The best order of 5 unequal ions in a linear harmonic trap

5 classical particles move on the x axis: 1 of kind A (charge q = 1, trap energy x²), 1 of kind B (charge q = 2, trap energy 0.5x²), 2 of kind C (charge q = 2, trap energy x²) and 1 of kind D (charge q = 3, trap energy x²). A pair at distance r adds qq′/r. Find the order in the ground state, and enclose its energy E₀.

Bounds, including the cost of other orders, are rounded outwards (lower ones down, upper ones up), and the closest rival's energy down and its slack up. Percentages come from the printed bounds.

Clusters first. Write each trap energy as kx²/2. The k total 9, so Lagrange's identity bounds the trap energy below by Σ_pairs kk′r²/18, and each pair can be minimized alone.
pair | number | energy | best r | minimum
AB | 1 | (1/9)r² + 2/r | 2.08 | 1.4422
AC | 2 | (2/9)r² + 2/r | 1.651 | 1.8171
AD | 1 | (2/9)r² + 3/r | 1.89 | 2.3811
BC | 2 | (1/9)r² + 4/r | 2.621 | 2.2894
BD | 1 | (1/9)r² + 6/r | 3 | 3.0000
CC | 1 | (2/9)r² + 4/r | 2.08 | 2.8845
CD | 2 | (2/9)r² + 6/r | 2.381 | 3.7798
So E₀ ≥ 25.48. The sum of a triple's three such pair energies has the minimum (certified as below) BAC 5.716 (×2), BAD 6.952 (×1), CAC 6.868 (×1), CAD 8.293 (×2), BCC 8.040 (×1), BCD 9.609 (×2), CCD 11.451 (×1). Each pair lies in 3 triples, and dividing the total by 3 gives E₀ ≥ 26.84. The 5 clusters of 4, divided by 3, give 28.43.

In a fixed order each pair energy is convex in x′ − x, so it lies above its tangent at trial positions, a constant force qq′/r². The particles then decouple. With G the net force on one from the others, minimizing kx²/2 − Gx gives E ≥ E_trial − Σ (kx − G)²/(2k) for that whole order. Take BCACD at −2.69, −1.17, −0.24, 0.65, 2.1. For each later particle, a row gives the distance, the pair energy and the force on that particle.
B₁ | 1.52, 2.63158, 1.7313 | 2.45, 0.81633, 0.3332 | 3.34, 1.1976, 0.3586 | 4.79, 1.25261, 0.2615
C₂ | 0.93, 2.15054, 2.3124 | 1.82, 2.1978, 1.2076 | 3.27, 1.83486, 0.5611
A₃ | 0.89, 2.24719, 2.5249 | 2.34, 1.28205, 0.5479
C₄ | 1.45, 4.13793, 2.8537
particle | G | kx | slack
B₁ | −2.6846 | −2.69 | 1.5×10⁻⁵
C₂ | −2.3498 | −2.34 | 2.4×10⁻⁵
A₃ | −0.4272 | −0.48 | 0.00070
C₄ | 1.2374 | 1.3 | 0.00098
D₅ | 4.2242 | 4.2 | 0.00015
The rows' pair energies sum to 5.89812 + 6.1832 + 3.52924 + 4.13793, and the trap adds 9.87705. The minimum for BCACD is therefore in [29.6236, 29.6256].

trial for BCACD | lower | upper | gap/E₀
equal spacing 1.2 from −2.7, matched to the equilibrium | 23.9 | 30.7 | 23%
equilibrium rounded to 0.1 | 29.20 | 29.67 | 1.6%
equilibrium rounded to 0.01 | 29.6236 | 29.6256 | 0.0068%
equilibrium rounded to 0.001 | 29.625309 | 29.625355 | 0.00016%
Measured from the final upper bound, the cluster bounds leave 14%, 9.4% and 4.0%.

The closest rival, BCCAD, taken at −2.76, −1.25, −0.12, 0.74, 2.01, has the unbalanced forces 0.005, 0.052, −0.08, 0.032, −0.009, so it can't go below its energy less its slack, 29.856 − 0.003 = 29.853. Certifying all 30 orders (up to reflection) at their equilibria, in interval arithmetic, took 0.03 s. The table has the lowest 14 and the highest two.
rank | order | spacings | E, at least
1 | BCACD | 1.52, 0.93, 0.88, 1.45 | 29.625349
2 | BCCAD | 1.51, 1.12, 0.86, 1.27 | 29.856
3 | BACCD | 1.35, 0.85, 1.09, 1.45 | 30.374
4 | BDACC | 1.67, 1.10, 0.89, 1.20 | 30.543
5 | BCADC | 1.52, 0.94, 1.03, 1.34 | 30.85
6 | BDCAC | 1.66, 1.31, 0.84, 1.03 | 30.96
7 | BCDAC | 1.51, 1.27, 0.98, 1.04 | 31.44
8 | BACDC | 1.35, 0.85, 1.25, 1.33 | 31.67
9 | BADCC | 1.36, 0.98, 1.24, 1.19 | 31.83
10 | CBACD | 1.13, 0.92, 0.88, 1.44 | 31.91
11 | CCABD | 1.19, 0.87, 0.91, 1.38 | 32.00
12 | CBCAD | 1.12, 1.11, 0.85, 1.26 | 32.21
13 | CACBD | 1.02, 0.83, 1.11, 1.37 | 32.45
14 | ACCDB | 0.84, 1.06, 1.30, 1.65 | 32.47
29 | ADBCC | 0.93, 1.21, 1.04, 1.16 | 35.71
30 | ACBDC | 0.81, 1.01, 1.21, 1.30 | 35.90
The first equilibrium's energy is at most 29.625350. So 29.625349 ≤ E₀ ≤ 29.625350, and the ground state is BCACD. Any inequivalent order costs at least 0.23 more, about 0.78% of E₀.